The transverse-field Ising model on a ring of 11, at Γ = 1

With Pauli matrices on 11 sites, H = C − Γ Σ Xᵢ and C = Σ J ZᵢZⱼ over 11 bonds:
J = −1 on 1–2, 1–11, 2–3, 3–4, 4–5, 5–6, 6–7, 7–8, 8–9, 9–10, 10–11
Bound the lowest energy E₀.

Bounds are rounded outwards (lower ones down, upper ones up), and the values g(b) are rounded down before they are summed. Errors come from the printed bounds.

C is least, −11, in 2 configurations, such as all up. So −11 − 11×1 = −22 ≤ E₀ ≤ −11. Give each site half of its bonds' energy, of size at most ½Σ|J|. Xᵢ anticommutes with that, so E₀ ≥ −11×√(1² + 1²) ≥ −15.557.

No off-diagonal element is positive, so E₀ ≥ min Hψ/ψ over configurations, for any ψ > 0 (Barta). Take ψ = r^(C/2) with r = 0.634. If flipping site i raises C by 2bᵢ, then Hψ/ψ = Σ g(bᵢ) with g(b) = −b/2 − 0.634ᵇ, which is at least −1.402 at b = 2, −1 at 0, −1.488 at −2. The worst configuration at each value of C:
C | configurations | down spins of the worst | Hψ/ψ
−11 | 2 | {} | 11g(2) ≥ −15.422
−7 | 110 | {1} | 8g(2) + 2g(0) + g(−2) ≥ −14.704
−3 | 660 | {1,3} | 6g(2) + 2g(0) + 3g(−2) ≥ −14.876
1 | 924 | {1,3,5} | 4g(2) + 2g(0) + 5g(−2) ≥ −15.048
5 | 330 | {1,3,5,7} | 2g(2) + 2g(0) + 7g(−2) ≥ −15.22
9 | 22 | {1,3,5,7,9} | 2g(0) + 9g(−2) ≥ −15.392
So Barta's bound is E₀ ≥ −15.422.

The eigenvector certifies −14.05335 ≤ E₀ ≤ −14.05334. It has mean X ≈ 0.64, and weight ≈ 0.30 on the 2 minima of C. Optimized Barta and Rayleigh bounds, with sizes counted after symmetry, and errors from that upper end relative to the 3.05334 that it gains below −11:
  log ψ ∝ C (1 parameter): −15.417 (45%) and −13.754 (9.8%)
  + ZᵢZⱼ at distance 2 (2 parameters): −14.585 (17%) and −13.949 (3.4%)
  + all ZᵢZⱼ (5 parameters): −14.307 (8.3%) and −14.035 (0.60%)
Minimizing ⟨H⟩ subject only to ⟨O†O⟩ ≥ 0 needs no enumeration. It gives −14.422 (12%; 16 moments) with O spanned by 1 and single Paulis, −14.422 (12%; 25 moments) with bond ZZ too and −14.119 (2.2%; 107 moments) with all bond strings.

The two simple lower bounds at other fields, each retuned:
Γ | anticommutation ≥ | r | Barta ≥ | E₀ ≤
0.25 | −11.34 | 0.34 | −11.32 | −11.17
3 | −34.79 | 0.8467 | −34.67 | −33.92
10 | −110.55 | 0.951 | −110.52 | −110.27